Four spinless fermions in a triple well, in one dimension

Four spinless fermions (ħ = m = 1) move in the continuum on the whole line, in the potential v(x) = −4 exp(−(x + 2.5)²) − 5 exp(−(x + 0.5)²) − 5 exp(−(x − 2.5)²). They have the Rydberg-dressed repulsion w(r) = 1/[1 + r⁶]. E is the lowest level, and E′ the second level.

Bounds, including those on v and orbital energies, are rounded outwards (lower ones down, upper ones up). Gaps come from the printed numbers.

Cutting the line at ±19 with Neumann conditions can only lower E, and v ≥ −0.001 outside. With one, two, three or four particles out there, their repulsion dropped and the rest bounded as below, the energy is at least −10.388 − 0.001 = −10.389, −7.529 − 2 × 0.001 = −7.531, −3.918 − 3 × 0.001 = −3.921 or −4 × 0.001 = −0.004. So a lower bound for |x| < 19 holds on the whole line, up to −10.389.

Inside the cuts, orbitals 1 to 7 have energies of at least −3.918, −3.617, −3.005, −1.711, −1.286, −0.522, −0.002. Dropping w gives E ≥ −3.918 − 3.617 − 3.005 − 1.711 = −12.251.

A preliminary trial state gives E ≤ −11.54. Bazley's inequality w ≥ P[P(w + c)⁻¹P]⁻¹P − c holds for any projection P and shift c > 0. If P keeps the orbital products with energy under the cutoff −11.54 + 6c, all others stay at or above −11.54, and a finite matrix gives the bound. Projected singly, the pairs in the orbitals (1,2,3,4), even or odd under exchange, would trade means for harmonic means:
pair | number | ⟨w⟩ | 1/⟨1/(w + 0.15)⟩ − 0.15
(1,2) odd | 1 | 0.009 − 0.004 ≈ 0.005 | 0.003
(1,3) odd | 1 | 0.320 − 0.153 ≈ 0.167 | 0.066
(1,4) odd | 1 | 0.396 − 0.115 ≈ 0.281 | 0.105
(2,3) odd | 1 | 0.0052 − 0.0015 ≈ 0.0037 | 0.0018
(2,4) odd | 1 | 0.089 − 0.020 ≈ 0.069 | 0.020
(3,4) odd | 1 | 0.333 − 0.113 ≈ 0.220 | 0.066
First order is about −12.251 + 0.005 + 0.167 + 0.281 + 0.0037 + 0.069 + 0.220 ≈ −11.505. The cutoff −10.64 keeps three states and gives −11.906. The best trial state's main configurations in the first eight orbitals have these uncertified weights.
orbitals | energy | in that matrix's lowest state | in the best trial state (hard-wall orbitals)
(1,2,3,4) | −3.918 − 3.617 − 3.005 − 1.711 = −12.251 | 0.9995 | 0.9690
(1,2,3,5) | −3.918 − 3.617 − 3.005 − 1.286 = −11.826 | 0.0002 | 0.0148
(1,2,4,6) | −3.918 − 3.617 − 1.711 − 0.522 = −9.768 | left out | 0.0039
(1,2,4,5) | −3.918 − 3.617 − 1.711 − 1.286 = −10.532 | left out | 0.0032
(1,2,3,6) | −3.918 − 3.617 − 3.005 − 0.522 = −11.062 | 0.0002 | 0.0014
(1,2,3,7) | −3.918 − 3.617 − 3.005 − 0.002 = −10.542 | left out | 0.0004
(2,3,4,6) | −3.617 − 3.005 − 1.711 − 0.522 = −8.855 | left out | 0.0004
all others | – | 0.0001 | 0.0069

Rayleigh–Ritz with walls at ±19 gives upper bounds, and gaps are relative to w's effect, 0.701.
c | cutoff | Neumann states | lower | upper | gap | time
0.15 | −10.64 | 3 | −11.91 | −11.50 | 58% | 50 ms
0.3 | −9.74 | 20 | −11.76 | −11.53 | 33% | 70 ms
0.5 | −8.54 | 59 | −11.69 | −11.54 | 21% | 0.10 s
0.7 | −7.34 | 173 | −11.627 | −11.546 | 12% | 0.17 s
1 | −5.54 | 743 | −11.587 | −11.550 | 5.3% | 0.52 s
So −11.587 ≤ E ≤ −11.550. Removing particles in turn leaves three particles in [−10.3877, −10.3826], costing 1.1623 to 1.2044, then two particles in [−7.52887, −7.52885], costing 2.85373 to 2.85885, then one particle in [−3.91740, −3.91739], costing 3.61145 to 3.61148.

The same method encloses the other states.
state | bound without w (inside the cuts) | main orbitals and weight | lower | upper | minus E
second level | −11.826 | (1,2,3,5), 96% | −11.206 | −11.172 | [0.344, 0.415]
third level | −11.062 | (1,2,3,6), 85% | −10.501 | −10.473 | [1.049, 1.114]

Other repulsions give:
w | E | E′ − E
0.1/[1 + r⁶] | [−12.17493, −12.17426] | [0.41906, 0.42035]
0.25/[1 + r⁶] | [−12.0687, −12.0648] | [0.4085, 0.4158]
0.5/[1 + r⁶] | [−11.900, −11.887] | [0.374, 0.415]
1.5/[1 + r⁶] | [−11.37, −11.22] | [0.22, 0.50]